Critical couplings of the well r²e^(−r), from Birman–Schwinger traces

In the continuum in three dimensions, H = −∇² − g v(r) (ħ = 1, mass ½), with v(r) = r²e^(−r). Bound states with ℓ = 0 appear at couplings g₁ < g₂ < …. Bound the first two from the sums Tₙ = Σⱼ gⱼ⁻ⁿ, then repeat for v multiplied by e^(−r) and for v multiplied by r.

Bounds are rounded outwards (lower ones down, upper ones up). Percentages come from the printed numbers.

At zero energy the reduced radial function obeys f″ = −g v f. Starting from f(∞) = 1, it is regular when the Jost function D(g) = f(0) vanishes. In f = Σ(−g)ⁿfₙ, with f₀ = 1, each fₙ₊₁ is v fₙ integrated twice from infinity. With D = Σ(−g)ⁿdₙ:

v f₀ = r²e^(−r)
f₁ = (6 + 4r + r²)e^(−r)
d₁ = 6
v f₁ = (6r² + 4r³ + r⁴)e^(−2r)
f₂ = (57/8 + 21r/2 + 27r²/4 + 2r³ + r⁴/4)e^(−2r)
d₂ = 57/8 = 7.125
v f₂ = (57r²/8 + 21r³/2 + 27r⁴/4 + 2r⁵ + r⁶/4)e^(−3r)
f₃ = (10283/2916 + 3983r/486 + 1883r²/216 + 833r³/162 + 191r⁴/108 + r⁵/3 + r⁶/36)e^(−3r)
d₃ = 10283/2916 ≈ 3.526406
v f₃ = (10283r²/2916 + 3983r³/486 + 1883r⁴/216 + 833r⁵/162 + 191r⁶/108 + r⁷/3 + r⁸/36)e^(−4r)
f₄ = (7588259/7962624 + 9098501r/2985984 + 13629227r²/2985984 + 251707r³/62208 + 190807r⁴/82944 + 8849r⁵/10368 + 697r⁶/3456 + r⁷/36 + r⁸/576)e^(−4r)
d₄ = 7588259/7962624 ≈ 0.9529847
d₅ ≈ 0.1620375

Decimals are shown rounded, and later steps use unrounded values. D is the determinant Π(1 − g/gⱼ) of a positive kernel, so T₁ = d₁, T₂ = d₁T₁ − 2d₂, and so on by Newton's identities:

T₂ = 36 − 57/4 = 87/4 = 21.75
T₃ = 261/2 − 171/4 + 10283/972 = 23894/243 ≈ 98.32922
T₄ = 47788/81 − 4959/32 + 10283/486 − 7588259/1990656 = 300159775/663552 ≈ 452.3531
T₅ ≈ 2085.314

Positivity means Tₙ^(−1/n) < g₁ < Tₙ₋₁/Tₙ. By Bonferroni's inequalities, the first zero of D cut off at order n is a lower bound for odd n and an upper one for even n. A validated node count gives 0.216855257 < g₁ < 0.216855258, and brackets give each printed bound's relative error, from the middle of that interval.

n | Tₙ^(−1/n) | Tₙ₋₁/Tₙ | zero at order n
1 | 0.166 (23%) | none | 0.166 (23%)
2 | 0.2144 (1.1%) | 0.276 (27%) | 0.229 (5.6%)
3 | 0.21665 (0.095%) | 0.2212 (2.0%) | 0.21625 (0.28%)
4 | 0.216835 (0.0093%) | 0.21738 (0.24%) | 0.216878 (0.010%)
5 | 0.2168531 (0.00099%) | 0.216924 (0.032%) | 0.21685468 (0.00027%)

Four traces also define a 2×2 Ritz problem, (T₁ − gT₂)(T₃ − gT₄) = (T₂ − gT₃)², or g² − 3.384174g + 0.6875451 = 0. Its roots G₁ ≈ 0.217091 and G₂ ≈ 3.1671 give g₁ ≤ 0.21710, 2.1 times closer than T₃/T₄, and g₂ ≤ 3.17. Taking G₂⁻⁴ ≈ 0.00994 out of T₄ raises that trace's bound from 0.2168356 to g₁ ≥ 0.2168368, which removes 6.1% of its error. Taking G₁⁻² ≈ 21.219 out of T₂ gives g₂ ≥ 1.37, which is 13% below the node count's g₂ ≈ 1.5803.

For v multiplied by e^(−r):
v f₀ = r²e^(−2r)
f₁ = (3/8 + r/2 + r²/4)e^(−2r)
d₁ = 3/8 = 0.375
v f₁ = (3r²/8 + r³/2 + r⁴/4)e^(−4r)
f₂ = (57/2048 + 21r/256 + 27r²/256 + r³/16 + r⁴/64)e^(−4r)
d₂ = 57/2048 ≈ 0.02783203
v f₂ = (57r²/2048 + 21r³/256 + 27r⁴/256 + r⁵/16 + r⁶/64)e^(−6r)
f₃ = (10283/11943936 + 3983r/995328 + 1883r²/221184 + 833r³/82944 + 191r⁴/27648 + r⁵/384 + r⁶/2304)e^(−6r)
d₃ = 10283/11943936 ≈ 0.0008609390
d₄ ≈ 0.00001454139
T₂ = 9/64 − 57/1024 = 87/1024 ≈ 0.08496094
T₃ = 261/8192 − 171/16384 + 10283/3981312 = 11947/497664 ≈ 0.02400616
T₄ = 11947/1327104 − 4959/2097152 + 10283/31850496 − 7588259/130459631616 ≈ 0.006902360
Then g² − 54.14678g + 176.0116 = 0, so 3.46938 ≤ g₁ ≤ 3.4735 and, from T₂, 21.9 ≤ g₂ ≤ 50.7.

For v multiplied by r:
v f₀ = r³e^(−r)
f₁ = (24 + 18r + 6r² + r³)e^(−r)
d₁ = 24
v f₁ = (24r³ + 18r⁴ + 6r⁵ + r⁶)e^(−2r)
f₂ = (1683/16 + 171r + 1053r²/8 + 123r³/2 + 141r⁴/8 + 3r⁵ + r⁶/4)e^(−2r)
d₂ = 1683/16 = 105.1875
v f₂ = (1683r³/16 + 171r⁴ + 1053r⁵/8 + 123r⁶/2 + 141r⁷/8 + 3r⁸ + r⁹/4)e^(−3r)
f₃ = (825701/4374 + 2790667r/5832 + 14065r²/24 + 1766393r³/3888 + 78391r⁴/324 + 6563r⁵/72 + 2621r⁶/108 + 317r⁷/72 + r⁸/2 + r⁹/36)e^(−3r)
d₃ = 825701/4374 ≈ 188.7748
d₄ ≈ 183.5798
T₂ = 576 − 1683/8 = 2925/8 = 365.625
T₃ = 8775 − 5049/2 + 825701/1458 = 4969465/729 ≈ 6816.824
T₄ = 39755720/243 − 4922775/128 + 3302804/729 − 140330591021/191102976 ≈ 128940.9
Then g² − 0.8922305g + 0.04433469 = 0, so 0.0527720 ≤ g₁ ≤ 0.052817 and, from T₂, 0.374 ≤ g₂ ≤ 0.840.

In these two cases node counts give g₁ ≈ 3.46968 and 0.0527750, and g₂ ≈ 25.285 and 0.42733, so g₂/g₁ goes from 7.29 to 7.29 and 8.10. Bargmann's 1/T₁ now falls short of g₁ by 23% and 21%, and T₂^(−1/2) by 1.1% and 0.90%.